Ground-state phase diagram of the Ising model on the ruby lattice

The infinite ruby lattice has sites (−1,−1), (2,−1), (1,1), (3,1), (−1,2), (1,3), repeated with periods (5,0) and (0,5), with metric R² = x² + xy + y². Each site has a spin σ = ±1, and H = Σ J σᵢσⱼ, counting each pair once, with couplings labelled by symmetry class.

class | R² | example | pairs per site
1 | 3 | (2,−1) to (1,1) | 1
2 | 4 | (1,1) to (3,1) | 1
3 | 7 | (4,−1) to (1,1) | 1
6 | 13 | (1,1) to (4,2) | 2

Bound the ground-state energy per site, E₀, for all real J₁, J₂, J₃ and J₆.

With spatial averages C = ⟨σᵢσⱼ⟩, the energy per site is E = J₁C₁ + J₂C₂ + J₃C₃ + 2J₆C₆. An inequality that holds in every state of a small cluster can be averaged over all the cluster's symmetry images. That makes it a linear constraint on these moments in any configuration, periodic or not. Below, a, b, c, … are the values on a cluster's sites, in order, and brackets give the classes of their pairs.

On the triangle a (1,1), b (3,1), c (−1,2) [ac in class 1; ab in 2; bc in 6], ⟨(b+c−a)²⟩ = 3 − 2C₁ − 2C₂ + 2C₆ ≥ 1, as the sum is odd, so L₁ = 1 − C₁ − C₂ + C₆ ≥ 0.
On the right triangle a (2,−1), b (1,1), c (3,1) [ab in 1; bc in 2; ac in 3], (a−b+c)² ≥ 1 gives L₂ = 1 − C₁ − C₂ + C₃ ≥ 0.
On the sites of L₁, (a+b−c)² ≥ 1 gives L₃ = 1 − C₁ + C₂ − C₆ ≥ 0.
On (1,1), (4,2), (1,3) [ac in 2; bc in 3; ab in 6], (a+b−c)² ≥ 1 gives L₄ = 1 − C₂ − C₃ + C₆ ≥ 0.
On the sites of L₄, (b+c−a)² ≥ 1 gives L₅ = 1 − C₂ + C₃ − C₆ ≥ 0.
On the sites of L₄, (a−b+c)² ≥ 1 gives L₆ = 1 + C₂ − C₃ − C₆ ≥ 0.
On (1,1), (4,2), (2,4) [bc in 2; ab, ac in 6], (b+c−a)² ≥ 1 gives L₇ = 1 + C₂ − 2C₆ ≥ 0.
On the sites of L₇, (a+b+c)² ≥ 1 gives L₈ = 1 + C₂ + 2C₆ ≥ 0.
On the sites of L₄, (a+b+c)² ≥ 1 gives L₉ = 1 + C₂ + C₃ + C₆ ≥ 0.
On (1,1), (3,1), (1,3) [all pairs in class 2], (a+b+c)² ≥ 1 gives L₁₀ = 1 + 3C₂ ≥ 0.
On the sites of L₂, (a+b−c)² ≥ 1 gives L₁₁ = 1 + C₁ − C₂ − C₃ ≥ 0.
On the sites of L₁, (a−b+c)² ≥ 1 gives L₁₂ = 1 + C₁ − C₂ − C₆ ≥ 0.
On the sites of L₁, (a+b+c)² ≥ 1 gives L₁₃ = 1 + C₁ + C₂ + C₆ ≥ 0.
On a (2,−1), b (4,−1), c (1,1), d (3,1), e (1,3) [ac, bd in 1; ab, cd, ce, de in 2; ad, bc in 3; ae, be in 6], ⟨(a+b−c−d+e)²⟩ = 5 − 4C₁ − 4C₃ + 4C₆ ≥ 1, so L₁₄ = 1 − C₁ − C₃ + C₆ ≥ 0.
On the sites of L₁₄, ⟨(a+b+c+d−e)²⟩ = 5 + 4C₁ + 4C₃ − 4C₆ ≥ 1, so L₁₅ = 1 + C₁ + C₃ − C₆ ≥ 0.
On the sites of L₁₄, ⟨(c+d+e−a−b)²⟩ = 5 − 4C₁ + 8C₂ − 4C₃ − 4C₆ ≥ 1, so L₁₆ = 1 − C₁ + 2C₂ − C₃ − C₆ ≥ 0.
On the sites of L₁₄, ⟨(a+b+c+d+e)²⟩ = 5 + 4C₁ + 8C₂ + 4C₃ + 4C₆ ≥ 1, so L₁₇ = 1 + C₁ + 2C₂ + C₃ + C₆ ≥ 0.

These enclose a polytope with 12 vertices. As E is linear, its least value at a vertex bounds E₀ from below.

vertex | k with Lₖ = 0 | C₁ | C₂ | C₃ | C₆ | E
I | 1, 2, 3, 4, 5, 6, 7, 11, 12, 14, 16 | 1 | 1 | 1 | 1 | J₁ + J₂ + J₃ + 2J₆
II | 3, 7, 10, 16 | 1/3 | −1/3 | −1/3 | 1/3 | (J₁ − J₂ − J₃ + 2J₆)/3
III | 2, 3, 5, 7, 9, 10, 15, 17 | 1/3 | −1/3 | −1 | 1/3 | (J₁ − J₂ − 3J₃ + 2J₆)/3
IV | 4, 6, 8, 10, 11, 13, 14, 16 | −1/3 | −1/3 | 1 | −1/3 | (3J₃ − J₁ − J₂ − 2J₆)/3
V | 8, 10, 13, 17 | −1/3 | −1/3 | 1/3 | −1/3 | (J₃ − J₁ − J₂ − 2J₆)/3
VI | 1, 2, 4, 5, 8, 9, 11, 12, 13, 15, 17 | −1 | 1 | −1 | −1 | J₂ − J₁ − J₃ − 2J₆
VII | 1, 2, 3, 8, 9, 10, 14, 16 | 1 | −1/3 | −1/3 | −1/3 | (3J₁ − J₂ − J₃ − 2J₆)/3
VIII | 8, 9, 10, 17 | 1/3 | −1/3 | −1/3 | −1/3 | (J₁ − J₂ − J₃ − 2J₆)/3
IX | 6, 7, 10, 16 | −1/3 | −1/3 | 1/3 | 1/3 | (J₃ + 2J₆ − J₁ − J₂)/3
X | 6, 7, 10, 11, 12, 13, 15, 17 | −1 | −1/3 | 1/3 | 1/3 | (J₃ + 2J₆ − 3J₁ − J₂)/3
XI | 1, 4, 8, 14 | 1/5 | 1/5 | 1/5 | −3/5 | (J₁ + J₂ + J₃ − 6J₆)/5
XII | 5, 7, 12, 15 | −1/5 | 1/5 | −1/5 | 3/5 | (J₂ + 6J₆ − J₁ − J₃)/5

Periodic structures realize these:
I: σ = +1 everywhere.
II: σ = −1 only where 2x − y ≡ 1 mod 5 (6-site cell).
III: σ = −1 only where y ≡ 3, 4 mod 5 (6-site cell).
IV: σ = +1 only where y ≡ 2, 3 mod 5 (6-site cell).
V: σ = −1 only at (−1,−1), (−1,2), (1,3), with periods (5,0), (0,5) (6-site cell).
VI: σ = −1 only where x ≡ 2, 4 mod 5 (6-site cell).
VII: σ = −1 only where y ≡ 1, 2, 8, 9 mod 10 (12-site cell).
VIII: σ = −1 only at (1,−2), (−1,−1), (2,−1), (1,1), (−1,2), (−1,4), with periods (5,0), (−5,10) (12-site cell).
IX: σ = +1 only at (−1,−1), (−1,2), (1,3), (3,6), with periods (5,0), (−5,10) (12-site cell).
X: σ = −1 only where y ≡ 1, 4, 7, 8 mod 10 (12-site cell).

No structure was found for XI or XII, so the bounds do not meet everywhere. At J₁ = 1, J₂ = 0, J₃ = 1, J₆ = −1, for example, XII and III give −8/5 ≤ E₀ ≤ −4/3, a gap of 10% of the range of the realized vertices' energies, −4/3 to 4/3. A structure found away from the vertices narrows this gap. A realized vertex is a ground state wherever no adjacent vertex (in brackets) is lower, for example:
VIII: 2J₆ ≥ J₃ (III), J₃ ≥ J₁ (V), 2J₂ ≥ 2J₁ + J₃ + 2J₆ (VI), J₁ ≥ 0 (VII).
IX: 2J₁ + 2J₂ + J₃ + 2J₆ ≥ 0 (I), J₁ ≥ J₃ (II), J₃ ≥ 2J₆ (IV), J₁ ≤ 0 (X).
X: 3J₁ + 2J₂ + J₃ + 2J₆ ≥ 0 (I), J₁ ≥ J₃ (III), J₁ + J₃ ≥ 2J₆ (IV), J₁ ≥ 2J₆ (V), J₂ ≥ J₃ + 2J₆ (VI), J₁ ≥ 0 (IX), 3J₁ + 2J₂ + 2J₆ ≥ 2J₃ (XII).

The last table starts from the box in which each moment has its own range, and admits the Lₖ by cluster size. It counts the region's vertices and those that a structure realizes. The searches whose results were kept took 0.4 s.

inequalities | vertices | realized | relative volume
none | 16 | 2 | 13.4
up to 3 sites | 10 | 6 | 1.33
up to 5 sites | 12 | 10 | 1.00